Density-matrix bounds for H₃SiCHS as the Si–C bond stretches, (6e, 6o)

The model geometry is Cs, with these bond lengths in Å: C–S 1.62; Si–C 1.89; C–H1 1.10; Si–H2 1.48; Si–H3, Si–H4 1.49. Angles: S–C–Si 124°, H2–Si–C 110°, H3–Si–C 109°, H1–C–Si 117°. Dihedrals: H3–Si–C–S 121°, H2–Si–C–S 0°, H1–C–Si–H2 180°. From there Si–C is set to r = 1.89, 2.3, 2.7, 3.2, 3.8 and 4.7 Å, the pieces moving rigidly. At each point H is the Coulomb Hamiltonian of 6 electrons in the 6 natural orbitals of a ¹A′ CASSCF/cc-pVDZ solution, with 17 inner orbitals (14 a′, 3 a″) kept full. This finite model is defined by its integrals in double precision, and its lower bounds say nothing about the continuum.

Orbitals at 1.89 Å (Cs labels; main atomic weights):
1 (a′): σ(Si–C, C–H1); C 2s 32%, C 2p 26%, H1 1s 26%
2 (a′): σ(Si–C, C–H1); C 2p 58%, H1 1s 18%
3 (a″): π(C–S); S 3p 56%, C 2p 42%
4 (a″): π*(C–S); C 2p 56%, S 3p 44%
5 (a′): σ*(Si–C, C–H1); H1 1s 37%, C 2s 23%, C 2p 16%
6 (a′): σ*(Si–C, C–H1); C 2p 32%, Si 3p 24%, H1 1s 16%, non-valence 13%

E(r) is H's lowest singlet eigenvalue, in millihartree (mEh) from −726.619 hartree. The correlation energy will mean its depth below the restricted Hartree–Fock solution of H that is reached from Φ, the closed-shell determinant of these orbitals with most weight in that state. How do the lower bounds hold up along this path, and do MP2 or coupled cluster fall below them?

Energy bounds are rounded outwards (lower ones down, upper ones up), and MP2, CCSD and CCSD(T) energies towards E. The bounds' gaps, and the percentages that follow, come from the printed numbers.

⟨H⟩ is linear in the one- and two-electron density matrices (the moments), so its minimum under conditions that every state obeys is a lower bound, here certified in interval arithmetic. The minimizing moments are called the optimum. With annihilators a, occupations n = a†a and their total N, ⟨B†B⟩ ≥ 0 for any linear combination B of monomials aa (D), a†a† (Q) or a†a (G). For aaa (T1) or a†aa (T2), the three-electron terms cancel in ⟨B†B + BB†⟩ ≥ 0. The moments are spin-invariant, and obey the sum rules ⟨X(N − 6)⟩ = ⟨XS_z⟩ = 0 for X = 1 or a†a.

Full CI gives the trial state Ψ (¹A′), which is numerically exact, so the gaps below are the lower bounds' own slack.
r | natural occupations | weight of Φ | correlation energy | E ≤
1.89 Å | 1.98 1.98 1.90 0.10 0.02 0.02 | 0.93 | 69.1 | −70.020
2.3 Å | 1.98 1.95 1.90 0.10 0.05 0.02 | 0.92 | 77.7 | −46.948
2.7 Å | 1.98 1.90 1.89 0.11 0.10 0.02 | 0.89 | 89.1 | −6.011
3.2 Å | 1.98 1.89 1.73 0.27 0.12 0.02 | 0.81 | 110 | 31.939
3.8 Å | 1.98 1.88 1.42 0.58 0.12 0.02 | 0.66 | 146 | 51.508
4.7 Å | 1.98 1.88 1.13 0.87 0.12 0.02 | 0.52 | 194 | 57.372

Lower bounds, with each gap as a share of the correlation energy:
r | DQ | DQG | DQG+T1 | DQG+T1+T2
1.89 Å | −252.6 (264%) | −75.05 (7.3%) | −70.987 (1.4%) | −70.146 (0.18%)
2.3 Å | −255 (268%) | −53.17 (8.0%) | −48.284 (1.7%) | −47.188 (0.31%)
2.7 Å | −230 (251%) | −13.05 (7.9%) | −7.741 (1.9%) | −6.379 (0.41%)
3.2 Å | −187 (199%) | 24.46 (6.8%) | 30.142 (1.6%) | 31.570 (0.34%)
3.8 Å | −155 (141%) | 44.27 (5.0%) | 49.988 (1.0%) | 51.289 (0.15%)
4.7 Å | −154 (109%) | 50.68 (3.4%) | 56.237 (0.59%) | 57.257 (0.059%)
mean seconds | 0.03 | 0.05 | 0.10 | 0.4

Next is the DQG optimum, uncertified. An eigenvalue is the least value of a condition's mean square over B with coefficients of norm 1 (– if above −10⁻⁵).
r | DQG gap | largest difference from Ψ's occupations | T1 eigenvalue | T2 eigenvalue | gap closed by T1
1.89 Å | 5.03 | 0.0061 | −0.0047 | −0.0074 | 81%
2.3 Å | 6.222 | 0.0079 | −0.0063 | −0.0099 | 79%
2.7 Å | 7.039 | 0.0094 | −0.0088 | −0.015 | 75%
3.2 Å | 7.479 | 0.011 | −0.014 | −0.024 | 76%
3.8 Å | 7.238 | 0.012 | −0.017 | −0.030 | 79%
4.7 Å | 6.692 | 0.013 | −0.018 | −0.032 | 83%

At 1.89 Å, Ψ has the leading weights |222000⟩ 0.931, |220200⟩ 0.045, |112011⟩ 0.0060 (digits are occupations of that point's natural orbitals, in order). The DQG optimum violates T1, for example on orbitals 1 [σ(Si–C, C–H1)], 3 [π(C–S)] and 4 [π*(C–S)]. Take B₁ = a₃↑a₁↓a₁↑ and B₂ = a₄↓a₄↑a₃↑ (braces are anticommutators).
rounded mean of | Ψ | DQG
{B₁†, B₁} = n₁↑n₁↓n₃↑ + (1−n₁↑)(1−n₁↓)(1−n₃↑) = 1 − n₁↑ − n₁↓ − n₃↑ + n₁↑n₁↓ + n₁↑n₃↑ + n₁↓n₃↑ | 0.9379 | 0.9399
{B₂†, B₂} = n₃↑n₄↑n₄↓ + (1−n₃↑)(1−n₄↑)(1−n₄↓) | 0.0009 | 0.0009
{B₁†, B₂} = [n₃↑ + (1−n₃↑)]a†₁↑a†₁↓a₄↓a₄↑ = a†₁↑a†₁↓a₄↓a₄↑ | −0.0246 | −0.0527
In the last column the cross term's size exceeds the Cauchy–Schwarz limit √(0.9399×0.0009) = 0.0291. For B = B₁ + 12B₂, ⟨B†B + BB†⟩ = 0.9399 + 144×0.0009 − 24×0.0527 = −0.1953, against 0.4771 in Ψ. Alone, this 2×2 block gives E ≥ −74.73, closing 6.4% of the gap.

That optimum also violates T2, for example on orbitals 1 [σ(Si–C, C–H1)], 3 [π(C–S)], 4 [π*(C–S)] and 5 [σ*(Si–C, C–H1)]. Take B₁ = a†₁↓a₃↓a₃↑ and B₂ = a†₅↑a₄↑a₃↑.
rounded mean of | Ψ | DQG
{B₁†, B₁} = (1−n₁↓)n₃↑n₃↓ + n₁↓(1−n₃↑)(1−n₃↓) = n₁↓ − n₁↓n₃↑ − n₁↓n₃↓ + n₃↑n₃↓ | 0.0542 | 0.0549
{B₂†, B₂} = n₃↑n₄↑(1−n₅↑) + (1−n₃↑)(1−n₄↑)n₅↑ | 0.0019 | 0.0000
{B₁†, B₂} = [n₃↑ + (1−n₃↑)]a†₃↓a†₅↑a₄↑a₁↓ = a†₃↓a†₅↑a₄↑a₁↓ | 0.0060 | 0.0092
In the last column B₂ has a mean square of about zero, which by Cauchy–Schwarz leaves no room for such a cross term. For B = B₁ − 4B₂, ⟨B†B + BB†⟩ = 0.0549 + 16×0.0000 − 8×0.0092 = −0.0187, against 0.0366 in Ψ. Alone, this 2×2 block gives E ≥ −74.90, closing 3.0% of the gap.

At 3.2 Å, where the DQG gap is largest in mEh, Ψ has the leading weights |222000⟩ 0.806, |220200⟩ 0.120, |202020⟩ 0.042. The DQG optimum violates T2, for example on orbitals 2 [π(C–S)], 3 [σ(Si–C)], 4 [σ*(Si–C)] and 5 [π*(C–S)]. Take B₁ = a†₂↓a₃↓a₃↑ and B₂ = a†₅↑a₄↑a₃↑.
rounded mean of | Ψ | DQG
{B₁†, B₁} = (1−n₂↓)n₃↑n₃↓ + n₂↓(1−n₃↑)(1−n₃↓) = n₂↓ − n₂↓n₃↑ − n₂↓n₃↓ + n₃↑n₃↓ | 0.164 | 0.164
{B₂†, B₂} = n₃↑n₄↑(1−n₅↑) + (1−n₃↑)(1−n₄↑)n₅↑ | 0.007 | 0.002
{B₁†, B₂} = [n₃↑ + (1−n₃↑)]a†₃↓a†₅↑a₄↑a₂↓ = a†₃↓a†₅↑a₄↑a₂↓ | −0.031 | −0.038
In the last column the cross term's size exceeds the Cauchy–Schwarz limit √(0.164×0.002) = 0.018. For B = B₁ + 3B₂, ⟨B†B + BB†⟩ = 0.164 + 9×0.002 − 6×0.038 = −0.046, against 0.041 in Ψ. Alone, this 2×2 block gives E ≥ 25.15, closing 9.2% of the gap.

That optimum also violates T1, for example on orbitals 2 [π(C–S)], 3 [σ(Si–C)], 4 [σ*(Si–C)] and 5 [π*(C–S)]. Take B₁ = a₅↑a₃↓a₃↑ and B₂ = a₄↑a₃↑a₂↓.
rounded mean of | Ψ | DQG
{B₁†, B₁} = n₃↑n₃↓n₅↑ + (1−n₃↑)(1−n₃↓)(1−n₅↑) = 1 − n₃↑ − n₃↓ − n₅↑ + n₃↑n₃↓ + n₃↑n₅↑ + n₃↓n₅↑ | 0.165 | 0.162
{B₂†, B₂} = n₂↓n₃↑n₄↑ + (1−n₂↓)(1−n₃↑)(1−n₄↑) | 0.007 | 0.003
{B₁†, B₂} = −[n₃↑ + (1−n₃↑)]a†₃↓a†₅↑a₄↑a₂↓ = −a†₃↓a†₅↑a₄↑a₂↓ | 0.031 | 0.038
In the last column the cross term's size exceeds the Cauchy–Schwarz limit √(0.162×0.003) = 0.022. For B = B₁ − 3B₂, ⟨B†B + BB†⟩ = 0.162 + 9×0.003 − 6×0.038 = −0.039, against 0.042 in Ψ. Alone, this 2×2 block gives E ≥ 24.83, closing 4.9% of the gap.

At 4.7 Å, Ψ has the leading weights |222000⟩ 0.523, |220200⟩ 0.400, |202020⟩ 0.029. The DQG optimum violates T1, for example on orbitals 2 [π(C–S)], 3 [σ(Si–C)], 4 [σ*(Si–C)] and 5 [π*(C–S)]. Take B₁ = a₅↑a₃↓a₃↑ and B₂ = a₄↑a₃↑a₂↓.
rounded mean of | Ψ | DQG
{B₁†, B₁} = n₃↑n₃↓n₅↑ + (1−n₃↑)(1−n₃↓)(1−n₅↑) = 1 − n₃↑ − n₃↓ − n₅↑ + n₃↑n₃↓ + n₃↑n₅↑ + n₃↓n₅↑ | 0.434 | 0.434
{B₂†, B₂} = n₂↓n₃↑n₄↑ + (1−n₂↓)(1−n₃↑)(1−n₄↑) | 0.010 | 0.005
{B₁†, B₂} = −[n₃↑ + (1−n₃↑)]a†₃↓a†₅↑a₄↑a₂↓ = −a†₃↓a†₅↑a₄↑a₂↓ | −0.054 | −0.071
In the last column the cross term's size exceeds the Cauchy–Schwarz limit √(0.434×0.005) = 0.047. For B = B₁ + 5B₂, ⟨B†B + BB†⟩ = 0.434 + 25×0.005 − 10×0.071 = −0.151, against 0.144 in Ψ. Alone, this 2×2 block, the better of two tried, gives E ≥ 50.99, closing 4.6% of the gap.

MP2, CCSD (iterated from the CISD amplitudes) and CCSD(T) are floating-point values for the same H, on the restricted Hartree–Fock solution that Φ relaxes to. A value below a lower bound is marked with the first rung that shows it. Unmarked values lie above E.
r | HOMO–LUMO gap (hartree) | MP2 | CCSD | CCSD(T)
1.89 Å | 0.52 | −49.7 | −69.48 | −69.849
2.3 Å | 0.52 | −23.3 | −46.19 | −46.71
2.7 Å | 0.52 | 23.3 | −5.01 | −5.68
3.2 Å | 0.36 | 74.5 | 33.15 | 32.14
3.8 Å | 0.24 | 113.4 | 52.62 | 50.84 < DQG+T1+T2
4.7 Å | 0.16 | 125.8 | 58.18 | 54.9 < DQG+T1
CCSD(T) is below this H's exact energy at 3.8 Å and 4.7 Å, at 4.7 Å by at least 57.257 − 54.9 = 2.357 mEh (1.2% of the correlation energy).

One point's lower bound and another's upper bound enclose E(4.7 Å) − E(1.89 Å), which the trial energies put at 127.392.
conditions | at least | at most | width over that
DQG | 50.68 − (−70.020) = 120.7 | 57.372 − (−75.05) = 132.422 | 9.2%
DQG+T1 | 56.237 − (−70.020) = 126.257 | 57.372 − (−70.987) = 128.359 | 1.7%
DQG+T1+T2 | 57.257 − (−70.020) = 127.277 | 57.372 − (−70.146) = 127.518 | 0.19%
DQG proves that 1.89 Å is the lowest of these points in this orbital space, whereas DQ cannot rule out 2.3 Å, 2.7 Å, 3.2 Å, 3.8 Å or 4.7 Å.